Anticommutation bounds for Ising bonds with mixed axes on a sawtooth chain of 4 triangles

With Pauli matrices X, Y, Z on 9 sites, H is the sum of
−3XᵢXⱼ on i–j = 2–3, 3–4, 6–7, 7–8
−2ZᵢZⱼ on i–j = 1–2, 1–3, 3–5, 4–5, 5–6, 5–7, 7–9, 8–9
Bound its lowest eigenvalue E₀.

Bounds, including those on the stars' eigenvalues, are rounded outwards (lower ones down, upper ones up). Percentages come from the printed bounds.

The 12 terms alone give E₀ ≥ −4×3 − 8×2 = −28. If strings P anticommute in pairs, (Σ cP)² = Σ c². Split H into such groups, and add up their minima:
  −3X₂X₃ − 2Z₁Z₂ ≥ −√13
  −3X₃X₄ − 2Z₄Z₅ ≥ −√13
  −3X₆X₇ − 2Z₅Z₆ ≥ −√13
  −3X₇X₈ − 2Z₈Z₉ ≥ −√13
  the 4 terms left, one by one, ≥ −8
So E₀ ≥ −4×√13 − 4×2 ≥ −22.423.

Halving some terms between two groups does better:
  −1.5X₂X₃ − 2Z₁Z₂ ≥ −2.5
  −1.5X₂X₃ − 2Z₃Z₅ ≥ −2.5
  −1.5X₃X₄ − 2Z₁Z₃ ≥ −2.5
  −1.5X₃X₄ − 2Z₄Z₅ ≥ −2.5
  −1.5X₆X₇ − 2Z₅Z₆ ≥ −2.5
  −1.5X₆X₇ − 2Z₇Z₉ ≥ −2.5
  −1.5X₇X₈ − 2Z₅Z₇ ≥ −2.5
  −1.5X₇X₈ − 2Z₈Z₉ ≥ −2.5
So E₀ ≥ −8×2.5 ≥ −20.000.

Or split H into stars, each with half of each of one site's bonds. Their lowest eigenvalues are at least −2 for {1,9}, −1.803 for {2,4,6,8}, −3.606 for {3,7} and −4 for {5}, so E₀ ≥ −22.424.

From above, take a stabilizer state with Z₁Z₂ = Z₁Z₃ = Z₃Z₅ = Z₄Z₅ = Z₅Z₆ = Z₅Z₇ = Z₇Z₉ = Z₈Z₉ = +1. The other 4 terms average 0, as each anticommutes with one of these (X₂X₃ with Z₁Z₂, X₃X₄ with Z₁Z₃, X₆X₇ with Z₅Z₆, X₇X₈ with Z₅Z₇). So E₀ ≤ −8×2 = −16.

Diagonalization certifies −19.08801 ≤ E₀ ≤ −19.08800. Relative to that upper bound, the groups are 4.8% off, the stars 17% and the stabilizer state 16%. A moment bound minimizes ⟨H⟩ requiring only ⟨O†O⟩ ≥ 0, for O in the span of 1 and:
  the 27 single Paulis (26 moments after symmetry): no gain over −28
  the 12 terms, knowing only which anticommute (Lovász): E₀ ≥ −20.001, 4.8% off
  the terms, with their true products (36 moments): E₀ ≥ −20.001, 4.8% off
  + all strings on a site or bond (111 moments): E₀ ≥ −19.08801, <0.001% off
  + products of touching terms (170 moments): E₀ ≥ −19.08801, <0.001% off
  + products of any two terms (291 moments, 0.1 s): E₀ ≥ −19.08801, <0.001% off

Uncertified means of each type of term:
term | Lovász | last relaxation | a ground state
XX | 0.600 | 0.516 | 0.516
ZZ | 0.800 | 0.805 | 0.806